Bounds on ground-state correlations in the extended Hubbard model on a chain with four-rings and five sites per cell at n = 1

Spin-½ electrons move on an infinite one-dimensional lattice with sites A, B, C, D and E in each cell. Each cell's bonds, with the far end's cell offset in brackets, are of four types:
  α: A–E
  β: B–C, B–D
  γ: C–E, D–E
  δ: A–A(1)
Coordination numbers are 3 for A and E, and 2 for B, C and D.

  H = Σ_bonds [−t T_ij + V q_i q_j] + Σ_sites (U/2) q_i²,

with T_ij = Σ_σ (c†_iσ c_jσ + h.c.) and q_i = n_i − 1. Here t = 1, V = 1 and U = 1. There is n = 1 electron per site, and e is the ground-state energy per site. What can be proved about ⟨q(C0)²⟩ and ⟨q(A0) q(E0)⟩ and about other local means, in any ground state averaged over the translations and point symmetries of H? Sites are named by position, so B1 is site B of cell 1.

Bounds and proved ranges are rounded outwards (lower ends down, upper ends up). Percentages and ratios come from the printed numbers.

Averaging also over spin rotations and the particle–hole symmetry changes none of the means bounded here. The state's expectation values (moments) have the given density, and obey four more kinds of constraint. Minimizing and maximizing a mean over all symmetric moments that do so is a semidefinite program, whose dual certifies the range.

Positivity: ⟨O†O⟩ ≥ 0 for every O on one bond, and for all linear combinations of the following. Operators are taken from windows: those of radius 0 to 3, counted in bonds, around the site E0 hold 1, 4, 7 and 11 sites. The largest supplies c_i; b_i. That of radius 2 supplies S_i; {n_i, n_i²}; c_i c_i; c†_i c_j; c_i c_j; q_i c_j; S_i c_j; c†_i c_j c_j; S_i S_j; S_i c_l; q_i c_l; S_i b_j. Here a pair i, j is a bond; l is two bonds from i; b_iσ = (2n_i,−σ − 1)c_iσ; S is the spin. Adjoints and all spin components are included. Positivity is also imposed for all O on the sites B0 C0 D0, C0 D0 E0, A0 C0 E0, B0 C0 E0, A0 E0 A1 and A0 A1 A2. These involve 843 moments and give e ≥ −1.3691.

Energy: a ground state lies below every trial state. Uncorrelated sites, filled at random so as to minimize just the on-site terms, have energy 0. A Hartree–Fock state in a doubled cell (densities that differ by up to 1.45 on equivalent sites) gives e ≤ −1.3396. Matrix-product states of bond dimension 16, 40 and 100 give e ≤ −1.3253, −1.3428 and −1.3448. So the moments' energy is held below −1.3448.

Stationarity: ⟨[H, O]⟩ = 0 for every number-conserving O. A search among O of low degree gave 29 independent equations with no new moments, raising the bound to −1.3635.

Stability: the state is a ground state of H − μN for some chemical potential μ, so ⟨O†[H − μN, O]⟩ ≥ 0. This is imposed for linear combinations of one-site operators from the window of radius 2. Particle–hole symmetry allows μ = 0, so they may add or remove particles. For Hermitian O it is the sum rule ⟨[O, [H, O]]⟩ ≥ 0:
  O = q(C0) gives ⟨T(B0,C0)⟩ + ⟨T(C0,E0)⟩ ≥ 0.

The table has the proved ranges as constraints are added, and then as some are weakened again.
constraints | ⟨q(C0)²⟩ | ⟨q(A0) q(E0)⟩ | seconds
single bonds and energy | 0.023 to 1.000 | −1.000 to 0.957 | 0.1
positivity and energy | 0.591 to 0.840 | −0.752 to −0.340 | 3
+ stationarity | 0.635 to 0.776 | −0.677 to −0.395 | 4
+ stability | 0.635 to 0.776 | −0.677 to −0.395 | 5
all four, with the mean-field ceiling −1.3396 | 0.613 to 0.779 | −0.687 to −0.363 | 4
no energy ceiling | 0.281 to 0.835 | −0.828 to 0.403 | 5
no energy ceiling and no stability | 0.000 to 1.000 | −0.983 to 1.000 | 4
For ⟨q(C0)²⟩, stationarity narrows the range by 43%. With no ceiling it is 3.9 times as wide, and there stability cuts 45% of the range. For ⟨q(A0) q(E0)⟩, stationarity narrows the range by 32%. With no ceiling it is 4.4 times as wide, and there stability cuts 38% of the range.

With all constraints, the proved ranges are these, beside uncertified values.
mean | bonds apart | proved range | best trial state | mean field
⟨q(C0)²⟩ | 0 | 0.635 to 0.776 | 0.755 | 0.763
⟨q(B0)²⟩ | 0 | 0.610 to 0.733 | 0.698 | 0.702
⟨q(A0)²⟩ | 0 | 0.600 to 0.822 | 0.743 | 0.750
⟨q(E0)²⟩ | 0 | 0.653 to 0.783 | 0.747 | 0.753
⟨T(A0,A1)⟩ | 1 | 0.539 to 1.087 | 0.777 | 0.768
⟨T(C0,E0)⟩ | 1 | 0.665 to 0.815 | 0.732 | 0.728
⟨T(B0,C0)⟩ | 1 | 0.946 to 1.104 | 1.024 | 1.023
⟨T(A0,E0)⟩ | 1 | 0.601 to 1.007 | 0.806 | 0.791
⟨S(A0)·S(E0)⟩ | 1 | −0.117 to −0.019 | −0.060 | −0.059
⟨S(A0)·S(A1)⟩ | 1 | −0.137 to −0.018 | −0.056 | −0.055
⟨S(C0)·S(E0)⟩ | 1 | −0.079 to −0.027 | −0.048 | −0.050
⟨S(B0)·S(C0)⟩ | 1 | −0.128 to −0.076 | −0.095 | −0.098
⟨q(A0) q(E0)⟩ | 1 | −0.677 to −0.395 | −0.577 | −0.582
⟨q(C0) q(E0)⟩ | 1 | −0.621 to −0.462 | −0.579 | −0.582
⟨q(B0) q(C0)⟩ | 1 | −0.616 to −0.475 | −0.589 | −0.592
⟨q(A0) q(A1)⟩ | 1 | −0.736 to −0.368 | −0.566 | −0.574

The sign of the spin correlation is antiferromagnetic for ⟨S(A0)·S(E0)⟩, ⟨S(A0)·S(A1)⟩, ⟨S(C0)·S(E0)⟩ and ⟨S(B0)·S(C0)⟩. The ranges prove, for instance, ⟨T(B0,C0)⟩ > ⟨T(C0,E0)⟩. They exclude none of the mean-field values. The energy itself is known to 1.4% of the 1.3448 gained over the uncorrelated sites: −1.3635 ≤ e ≤ −1.3448.